3 fermions (2 up, 1 down) with Coulomb and harmonic forces in 3D

In the 3D continuum (ħ = 1), 3 fermions (2 up, 1 down) have H = Σ pᵢ²/2 + Σ (−1/rᵢⱼ + rᵢⱼ²/10), with 3 pairs. Bound the lowest energy E at zero total momentum.

Final and intermediate bounds are rounded outwards (lower ones down, upper ones up), with their coefficients rounded in the safe direction. Gaps come from the printed numbers.

1. Hall and Post's identity. At zero total momentum Σ pᵢ² = Σ (pᵢ − pⱼ)²/3, so H is 2/3 of a sum over pairs of h = −∇² − 3/(2r) + 0.15r². Total spin at least 1/2 makes at least 3·3·1/8 + 3/8 = 3/2 of the 3 pairs triplets on average, and those are odd in r. Odd levels lie higher, so that least number is the worst case.

2. A Coulomb envelope. Positive powers of r are convex in 1/r, so they lie above their tangents, and −∇² − g/r ≥ −g²/(2ℓ + 2)² at angular momentum ℓ.
Touching at r = 1, h ≥ −∇² + 0.45 − 1.8/r ≥ 0.45 − 1.8²/4 = −0.36 for even pairs.
Touching at r = 2, h ≥ −∇² + 1.8 − 3.9/r ≥ 1.8 − 3.9²/16 ≥ 0.8493 for odd pairs.
So E ≥ (−0.36) + 0.8493 ≥ 0.489.

3. Local energies. If φu > 0 and Q = r(h − ε)(φu)/φ ≥ 0, then h ≥ ε at that angular momentum, by Barta's inequality. The polynomial u is the series solution of Q = 0, cut off and rounded down.
Even pairs are lowest at ℓ = 0.
ε = −0.17, φ = exp(−0.84r − 0.096r²): Q = −ru″ − (2 − 1.68r − 0.384r²)u′ + (0.18 + 0.0404r − 0.32256r² + 0.113136r³)u.
Then u = 1 + 0.09r gives Q ≥ 0.207r − 0.285r² + 0.0841r³ + 0.0101r⁴ ≥ r(r − 1.361)²(0.11159 + 0.0101r), term by term.
ε = −0.137, φ = exp(−1.2r − 0.096r²): Q = −ru″ − (2 − 2.4r − 0.384r²)u′ + (0.9 − 0.727r − 0.4608r² + 0.113136r³)u.
Then u = 1 + 0.45r + 0.126r² gives Q ≥ 0.002r + 0.1030r² − 0.08906r³ − 0.007150r⁴ + 0.01425r⁵ ≥ r²(r − 1.621)²(0.039048 + 0.01425r), term by term.
ε = −0.128, φ = exp(−1.4r − 0.096r²): Q = −ru″ − (2 − 2.8r − 0.384r²)u′ + (1.3 − 1.256r − 0.5376r² + 0.113136r³)u.
Then u = 1 + 0.65r + 0.2348r² + 0.04297r³ gives Q ≥ 0.0002r + 0.00008r² + 0.065922r³ − 0.057159r⁴ + 0.0034636r⁵ + 0.0048614r⁶ ≥ r³(r − 1.76)²(0.02057 + 0.0048614r), term by term.
Odd pairs are lowest at ℓ = 1.
ε = 1.15, φ = r·exp(−0.44r − 0.15r²): Q = −ru″ − (4 − 0.88r − 0.6r²)u′ + (0.26 + 0.1564r − 0.264r² + 0.06r³)u.
Then u = 1 + 0.065r gives Q ≥ 0.230r − 0.215r² + 0.0428r³ + 0.0039r⁴ ≥ r(r − 1.98)²(0.05824 + 0.0039r), term by term.
ε = 1.175, φ = r·exp(−0.74r − 0.15r²): Q = −ru″ − (4 − 1.48r − 0.6r²)u′ + (1.46 − 0.2226r − 0.444r² + 0.06r³)u.
Then u = 1 + 0.365r + 0.0850r² gives Q ≥ 0.0005r + 0.06945r² − 0.01899r³ − 0.01584r⁴ + 0.0051r⁵ ≥ r²(r − 2.56)²(0.01027 + 0.0051r), term by term.
ε = 1.183, φ = r·exp(−0.84r − 0.15r²): Q = −ru″ − (4 − 1.68r − 0.6r²)u′ + (1.86 − 0.3886r − 0.504r² + 0.06r³)u.
Then u = 1 + 0.465r + 0.1257r² + 0.01391r³ gives Q ≥ 0.0005r + 0.000075r² + 0.023611r³ − 0.015821r⁴ + 0.00053136r⁵ + 0.0008346r⁶ ≥ r³(r − 2.311)²(0.0043888 + 0.0008346r), term by term.
The first polynomials give E ≥ (−0.17) + 1.15 = 0.98, and the last E ≥ (−0.128) + 1.183 = 1.055.

4. A trial state. Fill the unit oscillator's orbitals, labelled by Cartesian quanta: (0,0,0) (1,0,0) for spin up; (0,0,0) for spin down. The pair distribution follows from the form factors ⟨a|e^(ik·r)|b⟩, quoted without e^(−x/2), where x = k²/2. Each mode contributes the Laguerre polynomial Lₙ(y) on the diagonal, and the squared modulus (m!/n!)y^(n−m)[Lₘ^(n−m)(y)]² between m < n quanta, with y half the square of that component of k. The squared form factors between different orbitals average to x/3 for (0,0,0)(1,0,0).
Averaged over directions, the square of the diagonal form factors' sum is 9 − 2x + x²/5.
Exchange removes the sum of all squared moduli, 2 + x²/5 (spin up) and 1 (spin down).
Halving the rest, Σ⟨e^(ik·rᵢⱼ)⟩ = (3 − x)e^(−x). By Fourier transformation, xʲe^(−x) adds to ⟨rˢ⟩ the Gaussian's value times (−s/2)(1 − s/2)…(j − 1 − s/2).
In Σ⟨1/rᵢⱼ⟩ the powers of x count as 1, 1/2 times √(2/π), which gives (3 − 1/2)·√(2/π) ≥ 1.9947.
In Σ⟨rᵢⱼ²⟩ the powers of x count as 1, −1 times 3, which gives (3 + 1)·3 = 12.
No particle can lose a quantum, so the centre of mass is in its ground state, and the relative motion has the oscillator energy 1 + 3 = 4, half of it kinetic.

5. The upper bound. Stretching that state by t gives ⟨H⟩ ≤ 2/t² − 1.9947/t + 1.2t². At t = 0.96, E ≤ 1.199.

Result: 1.055 ≤ E ≤ 1.199. Relative to the trial state's kinetic energy, 2/0.96² ≈ 2.17, the gaps are 32.7% (Coulomb envelope), 10.1% (first polynomial) and 6.6% (last polynomial). The pair's numerical solution, which guided each ε, would give 1.073 (uncertified).

Second case. 3 fermions (2 up, 1 down) have H = Σ pᵢ²/2 + Σ (−1/rᵢⱼ + rᵢⱼ²/2), with 3 pairs.

1. Hall and Post's identity. At zero total momentum Σ pᵢ² = Σ (pᵢ − pⱼ)²/3, so H is 2/3 of a sum over pairs of h = −∇² − 3/(2r) + 3r²/4. Total spin at least 1/2 makes at least 3·3·1/8 + 3/8 = 3/2 of the 3 pairs triplets on average, and those are odd in r.

2. A Coulomb envelope.
Touching at r = 0.8, h ≥ −∇² + 1.44 − 2.268/r ≥ 1.44 − 2.268²/4 ≥ 0.1540 for even pairs.
Touching at r = 1.4, h ≥ −∇² + 4.41 − 5.616/r ≥ 4.41 − 5.616²/16 ≥ 2.4387 for odd pairs.
So E ≥ 0.1540 + 2.4387 ≥ 2.592.

3. Local energies.
Even pairs are lowest at ℓ = 0.
ε = 0.66, φ = exp(−1.2r − 0.21r²): Q = −ru″ − (2 − 2.4r − 0.84r²)u′ + (0.9 − 0.84r − 1.008r² + 0.5736r³)u.
Then u = 1 + 0.45r gives Q ≥ 0.645r − 1.01r² + 0.12r³ + 0.258r⁴ ≥ r(r − 1.00)²(0.636 + 0.258r), term by term.
ε = 0.75, φ = exp(−1.2r − 0.34r²): Q = −ru″ − (2 − 2.4r − 1.36r²)u′ + (0.9 − 0.15r − 1.632r² + 0.2876r³)u.
Then u = 1 + 0.45r + 0.222r² gives Q ≥ 0.003r + 0.1779r² + 0.1237r³ − 0.2329r⁴ + 0.06384r⁵ ≥ r²(r − 2.13)²(0.03905 + 0.06384r), term by term.
ε = 0.800, φ = exp(−1.2r − 0.34r²): Q = −ru″ − (2 − 2.4r − 1.36r²)u′ + (0.9 − 0.2r − 1.632r² + 0.2876r³)u.
Then u = 1 + 0.45r + 0.214r² + 0.00915r³ gives Q ≥ 0.001r + 0.1665r³ − 0.1844r⁴ + 0.04661r⁵ + 0.002631r⁶ ≥ r³(r − 1.726)²(0.055692 + 0.002631r), term by term.
Odd pairs are lowest at ℓ = 1.
ε = 3.15, φ = r·exp(−0.7r − 0.34r²): Q = −ru″ − (4 − 1.4r − 1.36r²)u′ + (1.3 − 0.24r − 0.952r² + 0.2876r³)u.
Then u = 1 + 0.32r gives Q ≥ 0.02 + 0.624r − 0.594r² − 0.0171r³ + 0.0920r⁴ ≥ r(r − 1.531)²(0.26460 + 0.0920r), term by term.
ε = 3.20, φ = r·exp(−r − 0.34r²): Q = −ru″ − (4 − 2r − 1.36r²)u′ + (2.5 − 0.8r − 1.36r² + 0.2876r³)u.
Then u = 1 + 0.625r + 0.201r² gives Q ≥ 0.0025r + 0.2965r² − 0.1765r³ − 0.09361r⁴ + 0.05780r⁵ ≥ r²(r − 1.7)²(0.102 + 0.05780r), term by term.
ε = 3.221, φ = r·exp(−1.2r − 0.34r²): Q = −ru″ − (4 − 2.4r − 1.36r²)u′ + (3.3 − 1.261r − 1.632r² + 0.2876r³)u.
Then u = 1 + 0.825r + 0.3441r² + 0.06871r³ gives Q ≥ 0.0005r + 0.000105r² + 0.16469r³ − 0.13061r⁴ − 0.013172r⁵ + 0.019760r⁶ ≥ r³(r − 1.724)²(0.054960 + 0.019760r), term by term.
The first polynomials give E ≥ 0.66 + 3.15 = 3.81, and the last E ≥ 0.800 + 3.221 = 4.021.

4. A trial state. As in the last case.

5. The upper bound. Stretching that state by t gives ⟨H⟩ ≤ 2/t² − 1.9947/t + 6t². At t = 0.68, E ≤ 4.167.

Result: 4.021 ≤ E ≤ 4.167. Relative to the trial state's kinetic energy, 2/0.68² ≈ 4.33, the gaps are 36.4% (Coulomb envelope), 8.2% (first polynomial) and 3.4% (last polynomial). The pair's numerical solution would give 4.053 (uncertified).